Stability against breakup of a biexciton on an ionized donor with hole mass 5 and electron mass 1

Five point charges move in continuous three-dimensional space, with H = Σ pᵢ²/2mᵢ + Σᵢ<ⱼ qᵢqⱼ/rᵢⱼ and ħ = 1. Particles 1 to 5 have charges +1, +1, +1, −1, −1 and masses ∞, 5, 5, 1, 1. E is the bottom of the spectrum, with identical particles symmetric in space. Labels such as 14 name groups of particles. Is there a bound state, and by how much?

All bounds are rounded outwards (lower ones down, upper ones up). Percentages come from the printed numbers and, except the first trial function's, are rounded down.

By the HVZ theorem the continuum starts at the lowest breakup into two fragments. A trial energy proves binding only against lower bounds on those. A fragment with no attraction counts as 0, and a pair with attraction −g/r and ν = 1/mᵢ + 1/mⱼ has −g²/(2ν). Triples are bounded below by a verified local energy (Barta) or by their pairs, and quadruples by a splitting into triples or by H₂'s clamped-nuclei curve. Upper bounds come from Gaussians or from their own breakups. Rounded outwards:
14, 15: g = 1, ν = 1, energy −0.5
24, 25, 34, 35: g = 1, ν = 1.2, energy [−0.41667, −0.41666]
124, 125, 134, 135: [−0.51866, −0.51669], at least 3.3% below its pair 14
145: [−0.53050, −0.52774], at least 5.5% below its pair 14
234, 235: [−0.45247, −0.45077], at least 8.1% below its pair 24
245, 345: [−0.43894, −0.43649], at least 4.7% below its pair 24
1234, 1235: [−0.75405, −0.51669]
1245, 1345: [−1.06100, −0.99141]
2345: [−0.94994, −0.88107]

The breakups, up to symmetry, are:
fragments | their charges | energy
1245 + 3 | 0, +1 | [−1.06100, −0.99141]
234 + 15 | +1, 0 | [−0.95247, −0.95077]
124 + 35 | +1, 0 | [−0.93533, −0.93335]
2345 + 1 | 0, +1 | [−0.94994, −0.88107]
145 + 23 | −1, +2 | [−0.53050, −0.52774]
1234 + 5 | +2, −1 | [−0.75405, −0.51669]
245 + 13 | −1, +2 | [−0.43894, −0.43649]
123 + 45 | +3, −2 | 0
The lowest is 1245 + 3.

A first trial function is exp(−Σ aᵢⱼrᵢⱼ²), with a₁₄ = a₁₅ = 0.12, a₂₄ = a₂₅ = a₃₄ = a₃₅ = 0.038 and the rest zero. Its kinetic energy is (3/2)Σaν ≈ (3/2)(2 × 0.12 × 1 + 4 × 0.038 × 1.2) ≈ 0.634. Each ⟨1/r⟩ is √(8/(πΩ)), where Ω is the pair's resistance in a network of conductances aᵢⱼ: Ω₁₂ = Ω₁₃ = 17.32, Ω₁₄ = Ω₁₅ = 6.718, Ω₂₃ = 26.32, Ω₂₄ = Ω₂₅ = Ω₃₄ = Ω₃₅ = 15.71, Ω₄₅ = 10.20. The potential energy is 2 × 0.3834 − 2 × 0.6157 + 0.3110 − 4 × 0.4026 + 0.4997 ≈ −1.264. The total, about −0.630, is 41% short of −1.06100.

Sums of such Gaussians, symmetrized and with every aᵢⱼ locally optimized as a random search adds terms, under a growing cap on their widths, give in ball arithmetic the upper bounds U. Margins are relative, and rounded down.
Gaussians | U | margin below −1.06100 | below −0.99141 (no proof) | seconds
1 | −0.815 | −23.2% | −17.8% | 0.04
4 | −0.976 | −8.02% | −1.56% | 0.2
12 | −1.029 | −3.02% | 3.79% | 0.8
35 | −1.05084 | −0.958% | 5.99% | 2.7
100 | −1.05500 | −0.566% | 6.41% | 8.6
300 | −1.05573 | −0.497% | 6.48% | 43

The best U is 0.064 below the fragments' own upper bound, but two upper bounds prove nothing. Binding stays unproved until 1245 + 3 can be shown to lie above −1.05573. A separate splitting of H into triples gives E ≥ −1.7584, so the binding energy is at most 0.767.

In the last trial state (⟨1/r⟩ is rounded so as to raise the energy, and ⟨r⟩ is uncertified):
pairs | qᵢqⱼ | ⟨1/r⟩ | ⟨r⟩ | ⟨r⟩ of the pair alone
12, 13 | +1 | 0.43847 | 2.67 | –
14, 15 | −1 | 0.76930 | 1.96 | 1.50
23 | +1 | 0.33258 | 3.57 | –
24, 25, 34, 35 | −1 | 0.56187 | 2.64 | 1.80
45 | +1 | 0.46514 | 2.76 | –